Handy–Bessis bounds for the potential r⁴ (three dimensions, ℓ = 0)

A particle in three dimensions has H = ½p² + V(r), with V = r⁴ and ħ = m = 1. Its angular momentum is ℓ = 0. Bound the lowest level of this sector, E₀.

Bounds, including derived ones, are rounded outwards (lower ones down, upper ones up). Widths and widening factors come from the printed numbers.

The reduced radial function u obeys −0.5u″ + Uu = Eu, with U = V, and vanishes at the origin like r. The lowest state has no node, so μₜ = ∫rᵗ Gu dr, with G = r, are the moments of a positive measure. For a test function Gh, (H − E)Gh = GR with
  R = −0.5h″ − r⁻¹h′ + (r⁴ − E)h.
At E = E₀, ∫GRu dr = 0. Taking h = rᵗ gives
  μₜ₊₄ − Eμₜ − 0.5t(t + 1)μₜ₋₂ = 0
With μ₀ = 1, in terms of E, μ₁, μ₋₁, μ₂ and μ₃,
  μ₄ = E
  μ₅ = Eμ₁ + μ₋₁
  μ₆ = 3 + Eμ₂
  μ₇ = 6μ₁ + Eμ₃

Their Hankel matrix must be positive, also when weighted by r⁻¹. For instance,
  μ₂μ₄ − μ₃² = Eμ₂ − μ₃² ≥ 0
  μ₃μ₅ − μ₄² = −E² + Eμ₁μ₃ + μ₃μ₋₁ ≥ 0
Where that fails, some h has R > 0, which the integral above forbids at E₀. At E = 1.5,
  h = r² − 4r + 4.2
  h′ = 2r − 4
  h″ = 2
  R = r⁶ − 4r⁵ + 4.2r⁴ − 1.5r² + 6r − 9.3 + 4r⁻¹
R is positive for r > 0, with minimum 0.21 at r ≈ 0.818. As h > 0 too, the local energy E + R/h exceeds E, and E₀ > 1.5 (Barta).
At E = 2.7,
  h = r⁴ − 5.6r³ + 10r² − 4.4r − 2.3
  h′ = 4r³ − 16.8r² + 20r − 4.4
  h″ = 12r² − 33.6r + 20
  R = r⁸ − 5.6r⁷ + 10r⁶ − 4.4r⁵ − 5r⁴ + 15.12r³ − 37r² + 45.48r − 23.79 + 4.4r⁻¹
R is positive for r > 0, with minimum 0.054 at r ≈ 0.513. Here h changes sign at r ≈ 1.77. Kept only where h < 0, so that hR < 0, the test function is a trial state of energy below E, so E₀ < 2.7.
The table has the best bounds found as more moments are used, each with an exactly checked h. Diagonalization guides the search for E. The interval's width is relative to the first excitation energy in this sector, E₁ − E₀ ≈ 4.94.

moments up to | matrix size | E₀ | width | seconds
r⁴ | 3 | ≥ −0.1 | — | 0.05
r⁶ | 4 | ≥ 1.7 | — | 0.05
r⁸ | 5 | [1.99, 2.61] | 0.13 | 0.07
r¹⁰ | 6 | [2.357, 2.55] | 0.039 | 0.08
r¹² | 7 | [2.364, 2.401] | 0.0075 | 0.1
r¹⁴ | 8 | [2.3923, 2.401] | 0.0018 | 0.1
r¹⁶ | 9 | [2.3923, 2.39389] | 3.2×10⁻⁴ | 0.1
r²⁰ | 11 | [2.393599, 2.393653] | 1.1×10⁻⁵ | 0.2
r²⁴ | 13 | [2.3936425, 2.39364435] | 3.7×10⁻⁷ | 0.3
r²⁸ | 15 | [2.39364397, 2.39364403] | 1.2×10⁻⁸ | 0.4

With moments up to r¹⁰: leaving out the matrix weighted by r⁻¹ widens the interval to [1.7, 2.73], by a factor of 5.3. Any positive factor may multiply both the measure and the test function, which changes the recursion. With moments up to r¹⁰, and factors scaled to the diagonalized state's size:

factor | E₀ | width
exp(−0.8r) | [2.28, 2.46] | 0.036
exp(−2r) | [2.31, 2.47] | 0.032
exp(−5r) | [2.17, 2.45] | 0.057
exp(−0.4r²) | [2.346, 2.408] | 0.013
exp(−r²) | [2.3908, 2.411] | 0.0041
exp(−3r²) | [−16.9, 2.80] | 4.0

With the factor exp(−r²),
  R = −0.5h″ + (2r − r⁻¹)h′ + (r⁴ − 2r² + 3 − E)h
  μₜ₊₄ − 2μₜ₊₂ + [(2t + 3) − E]μₜ − 0.5t(t + 1)μₜ₋₂ = 0
At E = 2.26,
  h = r⁴ − 6r³ + 9r² − 3r + 13
  h′ = 4r³ − 18r² + 18r − 3
  h″ = 12r² − 36r + 18
  R = r⁸ − 6r⁷ + 7r⁶ + 9r⁵ + 3.74r⁴ − 34.44r³ + 6.66r² + 27.78r − 17.38 + 3r⁻¹
R is positive for r > 0, with minimum 0.28 at r ≈ 0.934. Also h > 0, so E₀ > 2.26.
At E = 2.46,
  h = r⁴ + 10r³ − 15.2r² − 0.1r − 39.4
  h′ = 4r³ + 30r² − 30.4r − 0.1
  h″ = 12r² + 60r − 30.4
  R = r⁸ + 10r⁷ − 17.2r⁶ − 20.1r⁵ − 0.46r⁴ + 65.6r³ − 0.208r² − 60.254r + 24.324 + 0.1r⁻¹
R is positive for r > 0, with minimum 0.024 at r ≈ 0.673. Here h changes sign at r ≈ 2.05, so E₀ < 2.46.

moments up to | E₀ with this factor | width | seconds
r⁴ | ≥ 1.99 | — | 0.04
r⁶ | [2.06, 2.80] | 0.15 | 0.05
r⁸ | [2.30, 2.438] | 0.028 | 0.07
r¹⁰ | [2.3908, 2.411] | 0.0041 | 0.08
r¹² | [2.3911, 2.39403] | 5.9×10⁻⁴ | 0.1
r¹⁴ | [2.39354, 2.39394] | 8.1×10⁻⁵ | 0.1
r¹⁶ | [2.393621, 2.393668] | 9.5×10⁻⁶ | 0.1
r²⁰ | [2.39364379, 2.3936448] | 2.0×10⁻⁷ | 0.2

Together, these bounds put E₀ in [2.39364397, 2.39364403].

Perturbation theory about the oscillator 2r², whose lowest state is r exp(−r²), multiplies that state by 1 + h₁ + h₂ + …, with
  h₁ = (3r² − 2r⁴)/16
  h₂ = (42r² + 33r⁴ − 20r⁶ + 12r⁸)/1536
Its partial sums, of the terms as rounded, compare with the best bounds on E₀ as follows.

order | energy term | sum | (sum − nearer bound)/(E₁ − E₀)
0 and 1 | 2.4375 | 2.4375 | 0.0089
2 | −21/256 ≈ −0.0820 | 2.3555 | −0.0077
3 | 387/4096 ≈ 0.0945 | 2.4500 | 0.011
4 | ≈ −0.1618 | 2.2882 | −0.021
5 | ≈ 0.3430 | 2.6312 | 0.048
6 | ≈ −0.8606 | 1.7706 | −0.13

Let E* be the lowest level for ℓ = 1. With test functions r² exp(−r²) h,
  R = −0.5h″ + (2r − 2r⁻¹)h′ + (r⁴ − 2r² + 5 − E)h
  μₜ₊₄ − 2μₜ₊₂ + [(2t + 5) − E]μₜ − 0.5t(t + 3)μₜ₋₂ = 0
  μ₄ = −5 + E + 2μ₂
  μ₅ = −7μ₁ + Eμ₁ + 2μ₋₁ + 2μ₃
  μ₆ = −5 + 2E − 5μ₂ + Eμ₂
At E = 4.4,
  h = r⁴ − 5r³ + 7r² − 4r + 5.8
  h′ = 4r³ − 15r² + 14r − 4
  h″ = 12r² − 30r + 14
  R = r⁸ − 5r⁷ + 5r⁶ + 6r⁵ + 0.4r⁴ − 25r³ + 6.6r² + 34.6r − 31.52 + 8r⁻¹
R is positive for r > 0, with minimum 0.024 at r ≈ 1.14. Also h > 0, so E* > 4.4.
At E = 4.8,
  h = r² − 1.6r − 1
  h′ = 2r − 1.6
  h″ = 2
  R = r⁶ − 1.6r⁵ − 3r⁴ + 3.2r³ + 6.2r² − 3.52r − 5.2 + 3.2r⁻¹
R is positive for r > 0, with minimum 0.099 at r ≈ 0.793. Here h changes sign at r ≈ 2.08, so E* < 4.8.
Moments up to r²⁰ put E* in [4.4780384, 4.47803957], and E* − E₀ in [2.08439437, 2.08439560].